Spin-3/2 Ising model on the rectangular lattice, with J₁, J₂, J₃ and D

The infinite rectangular lattice consists of the integer points (x, y), with metric R² = x² + 2y². Each site has a doubled spin S = ±1 or ±3, and H = Σ J SᵢSⱼ + Σ D Sᵢ², counting each pair once, with couplings labelled by symmetry class.

class | R² | example | pairs per site
1 | 1 | (0,0) to (1,0) | 1
2 | 2 | (0,0) to (0,1) | 1
3 | 3 | (0,0) to (1,1) | 2

Bound the ground-state energy per site, E₀, for (J₁, J₂, J₃, D) = (20, 17, 8, 21), (3, 3, 2, 5), (−3, −2, 2, −1) and (3, 1, 1, 2).

With spatial averages Q = ⟨S²⟩ and C = ⟨SᵢSⱼ⟩, the energy per site is E = J₁C₁ + J₂C₂ + 2J₃C₃ + DQ. An inequality that holds in every state of a small cluster can be averaged over all the cluster's symmetry images. That makes it a linear constraint on these moments in any configuration, periodic or not. Below, a, b, c, … are the values on a cluster's sites, in order, and brackets give the classes of their pairs. Each step adds a constraint that the last optimum violates, and minimizes E again. The steps were picked from a wider search, with the final certificate known.

For (20, 17, 8, 21), E = 21Q + 20C₁ + 17C₂ + 16C₃. Term by term, E ≥ −456 at the moments (Q, C₁, C₂, C₃) = (1, −9, −9, −9).
On the pair a (0,0), b (1,0) [in class 1], ⟨(a+b)²⟩ = 2Q + 2C₁, so L₁ = Q + C₁ ≥ 0. It was −8 at the last optimum; now linear programming gives E ≥ −296 at (1, −1, −9, −9).
On (0,0), (0,1) [in class 2], ⟨(a+b)²⟩ = 2Q + 2C₂, so L₂ = Q + C₂ ≥ 0. It was −8; now E ≥ −288 at (9, −9, −9, −9).
On the right triangle a (0,0), b (1,0), c (0,1) [ab in class 1; ac in 2; bc in 3], ⟨(a+b+c)²⟩ = 3Q + 2C₁ + 2C₂ + 2C₃ ≥ 1, as the sum is odd, so L₃ = −1 + 3Q + 2C₁ + 2C₂ + 2C₃ ≥ 0. It was −28; now E ≥ −64 at (9, −9, −9, 5).
On the sites of L₃, (2a+2b+c)² ≥ 1 gives L₄ = −1 + 9Q + 8C₁ + 4C₂ + 4C₃ ≥ 0. It was −8; now E ≥ −56 at (9, −7, −9, 3).
On the sites of L₃, (3a+2b+2c)² ≥ 1 gives L₅ = −1 + 17Q + 12C₁ + 12C₂ + 8C₃ ≥ 0. It was −16; now E ≥ −52 at (9, −7, −5, −1).
On the rectangle a (0,0), b (1,0), c (0,1), d (1,1) [ab, cd in 1; ac, bd in 2; ad, bc in 3], ⟨(a+b+c+d)²⟩ = 4Q + 4C₁ + 4C₂ + 4C₃, so L₆ = Q + C₁ + C₂ + C₃ ≥ 0. It was −4; now E ≥ 0 at (1, −1, −1, 1).
The certificate is E = 4L₁ + L₂ + 16L₆, in which no term is negative. From above, a search of periodic cells suggests S = −3 where x + y ≡ 0 mod 2; otherwise S = +3 (2-site cell). Per cell SᵢSⱼ sums to −18 over 2, −18 over 2 and 36 over 4 pairs, and the moments are (9, −9, −9, 9), so E₀ = 0.
Relative to the ordering energy (a uniformly random configuration’s energy minus this one’s), 105, the gap went 434%, 282%, 274%, 61%, 53%, 50%, 0, and dropping one constraint reopens it to 6.1% (L₁), 1.5% (L₂) or 50% (L₆). The simpler choice of S = −3 everywhere has moments (9, 9, 9, 9), so the certificate's nonzero terms are L₁ = 18, L₂ = 18 and L₆ = 36, and it lies 4·18 + 18 + 16·36 = 666 above the lower bound.

For (3, 3, 2, 5), E = 5Q + 3C₁ + 3C₂ + 4C₃. With L₁ to L₆, E ≥ −7 at (1, −1, 9, −9).
On (0,0), (1,1) [in class 3], ⟨(a+b)²⟩ = 2Q + 2C₃, so L₇ = Q + C₃ ≥ 0. It was −8; now E ≥ 1 at (1, −1, 1, −1).
The certificate is E − 1 = 3L₆ + L₇ + (−1 + Q). Take S = −1 where y ≡ 0 mod 2; otherwise S = +1 (2-site cell). Per cell SᵢSⱼ sums to 2 over 2, −2 over 2 and −4 over 4 pairs, and the moments are (1, 1, −1, −1), so E₀ = 1.
Relative to the ordering energy, 25 − 1 = 24, the gap went 33%, 0, and dropping one constraint reopens it to 17% (L₆) or 33% (L₇). The simpler choice of S = −3 everywhere has moments (9, 9, 9, 9), so the certificate's nonzero terms are L₆ = 36, L₇ = 18 and −1 + Q = 8, and it lies 3·36 + 18 + 8 = 134 above the lower bound.

For (−3, −2, 2, −1), E = −Q − 3C₁ − 2C₂ + 4C₃. With L₁ to L₇, E ≥ −90 at (9, 9, 9, −9).
On the sites of L₃, (3b+2c−2a)² ≥ 1 gives L₈ = −1 + 17Q − 12C₁ − 8C₂ + 12C₃ ≥ 0. It was −136; now E ≥ −56 at (9, 9, −8, −9).
On the sites of L₃, ⟨(3b+2c−a)²⟩ = 14Q − 6C₁ − 4C₂ + 12C₃, so L₉ = 7Q − 3C₁ − 2C₂ + 6C₃ ≥ 0. It was −2; now E ≥ −166/3 at (9, 9, −7, −25/3).
On the sites of L₆, ⟨(a−b−c+d)²⟩ = 4Q − 4C₁ − 4C₂ + 4C₃, so L₁₀ = Q − C₁ − C₂ + C₃ ≥ 0. It was −4/3; now E ≥ −54 at (9, 9, −9, −9).
The certificate is E + 54 = 2L₁₀ + 3(9 − Q) + (9 − C₁) + 2(9 + C₃). Take S = −3 where y ≡ 0 mod 2; otherwise S = +3 (2-site cell). Per cell SᵢSⱼ sums to 18 over 2, −18 over 2 and −36 over 4 pairs, which matches the optimum, so E₀ = −54.
Relative to the ordering energy, −5 + 54 = 49, the gap went 73%, 4.1%, 2.7%, 0, and dropping one constraint reopens it to 2.7% (L₁₀). For general couplings the multipliers are −J₂ on L₁₀, −J₂ − D on (9 − Q), J₂ − J₁ on (9 − C₁) and J₂ + 2J₃ on (9 + C₃). Varying J₂ alone, the proof holds for −3 ≤ J₂ ≤ 0. Below −3 the structure is beaten by S = −3 where x ≡ 0 mod 2; otherwise S = +3 (2-site cell), with moments (9, −9, 9, −9).

For (3, 1, 1, 2), E = 2Q + 3C₁ + C₂ + 2C₃. With L₁ to L₁₀, E ≥ −18 at (9, −9, 9, −9).
The certificate is E + 18 = 2L₆ + (9 + C₁) + (9 − C₂). Take S = −3 where x ≡ 0 mod 2; otherwise S = +3 (2-site cell). Per cell SᵢSⱼ sums to −18 over 2, 18 over 2 and −36 over 4 pairs, which matches the optimum, so E₀ = −18.
Relative to the ordering energy, 10 + 18 = 28, dropping one constraint reopens the gap to 7.1% (L₆). For general couplings the multipliers are D − 2J₃ on L₁, 2J₃ on L₆, J₁ − D on (9 + C₁) and 2J₃ − J₂ on (9 − C₂). Varying D alone, the proof holds for 2 ≤ D ≤ 3.

The searches whose results were kept took 0.1 s.